Effective mass along ∇y from the ground state's density, in a rectangular lattice with plane group p2gg

In the infinite continuum, H = −∇² + (∇²√ρ)/√ρ has ground state √ρ, where

ρ = 1 + 0.6 C₁ − 0.8 C₂
C₁ = cos x cos y
C₂ = sin 2x sin y

The coordinates are the phases of the reciprocal basis vectors, in which ∇² = ∂x² + 1.5∂y². For small k along ∇y the lowest band is φ|k|². Bound φ = m/m*, which is also a mean-field condensate's superfluid fraction at this density.

Bounds are rounded outwards (lower ones down, upper ones up). Percentages come from the printed numbers.

For periodic u, the state √ρ exp(iκ(y + u)) has energy κ²J, where J = ⟨ρ|∇(y + u)|²⟩ is a mean over the cell. The best u is exact to order κ², so φ = min J/1.5. Subdividing the cell proves 0.08 ≤ ρ ≤ 1.92, so φ ≥ 0.08. By Cauchy–Schwarz, any conserved current also gives a lower bound. A uniform one gives φ ≥ 1/⟨1/ρ⟩ ≥ 0.63, and straight streamlines (Leggett) the mean of each line's harmonic mean, φ ≥ 0.68. At fixed y, ρ averages to 1, so no u(y) improves on φ ≤ 1.

Any u has a residual r = ∇·ρ∇(y + u), and correcting it would lower J by exactly ⟨r (−∇·ρ∇)⁻¹ r⟩. Replacing ρ there by its extremes puts the minimum between J − R/0.08 and J − R/1.92, where R = ⟨r (−∇²)⁻¹ r⟩. These nine waves are needed, with −∇²f = tf:

wave | t | mean square
f₁ = cos x sin y | 2.5 | 1/4
f₂ = sin 2x cos y | 5.5 | 1/4
f₃ = sin x | 1 | 1/2
f₄ = sin 2y | 6 | 1/2
f₅ = sin x cos 2y | 7 | 1/4
f₆ = sin 3x | 9 | 1/2
f₇ = cos 2x sin 2y | 10 | 1/4
f₈ = sin 3x cos 2y | 15 | 1/4
f₉ = cos 4x sin 2y | 22 | 1/4

∇y·∇C₁ = −1.5 f₁ and ∇y·∇C₂ = 1.5 f₂. So u = 0 has r = −0.9 f₁ − 1.2 f₂ and R = 0.9²×(1/4)/2.5 + 1.2²×(1/4)/5.5 ≈ 0.1465, giving −0.23 ≤ φ ≤ 0.95, which gains nothing from below. Next vary u in f₁ and f₂.

−∇·(C₁∇f₁) = (3/4) f₄ + (5/4) f₇
−∇·(C₂∇f₁) = −(1/4) f₃ − (1/2) f₅ + (3/4) f₆ − (3/2) f₈
−∇·(C₁∇f₂) = (1/2) f₃ + (5/4) f₅ + (3/2) f₆ + (9/4) f₈
−∇·(C₂∇f₂) = (3/4) f₄ − (11/4) f₉

With coefficients c₁ and c₂, J = 1.5 + 0.45 c₁ + 0.6 c₂ + 0.625 c₁² + 1.375 c₂². Near its minimum, u = −0.36 f₁ − 0.22 f₂ has J ≈ 1.354 and
r = 0.01 f₂ + 0.138 f₃ + 0.03 f₄ + 0.309 f₅ − 0.018 f₆ + 0.27 f₇ + 0.729 f₈ + 0.484 f₉.
Then R ≈ 0.0264 (its largest parts being 36% from f₃, 34% from f₈ and 13% from f₅), so 0.68 ≤ φ ≤ 0.90. The best u has the symmetry of ∇y·∇ρ, and all such waves up to a cutoff give:

symmetrized waves in u | J/1.5 ≤ | φ ≥ | φ ≤ | width/(1 − φ) | time
3 with t ≤ 5.5 | 0.90 | 0.73 | 0.89 | 128% | 1 ms
7 with t ≤ 10 | 0.90 | 0.76 | 0.89 | 104% | 0.7 ms
17 with t ≤ 25 | 0.879 | 0.853 | 0.878 | 20% | 0.7 ms
38 with t ≤ 58 | 0.8759 | 0.8710 | 0.8757 | 3.8% | 1 ms
84 with t ≤ 130.5 | 0.87515 | 0.87471 | 0.87513 | 0.34% | 1 ms
185 with t ≤ 290.5 | 0.875075 | 0.875053 | 0.875074 | 0.017% | 3 ms
408 with t ≤ 631 | 0.87507085 | 0.87507050 | 0.87507083 | 0.00026% | 12 ms

So 1.14276463 ≤ m*/m ≤ 1.14276507. Second order in ρ − 1 gives 1 − 0.1465/1.5, which is provably too high, by about 22% of 1 − φ. Along ∇x, φ lies in [0.813, 0.814], so that direction is heavier.

Changing the modulation gives:

ρ | second order | certified φ
1 + 0.3 C₁ − 0.4 C₂ | 0.976 | [0.974, 0.975]
1 − 0.8 C₂ | 0.956 | [0.952, 0.953]
1 + 0.6 C₁ | 0.946 | [0.942, 0.943]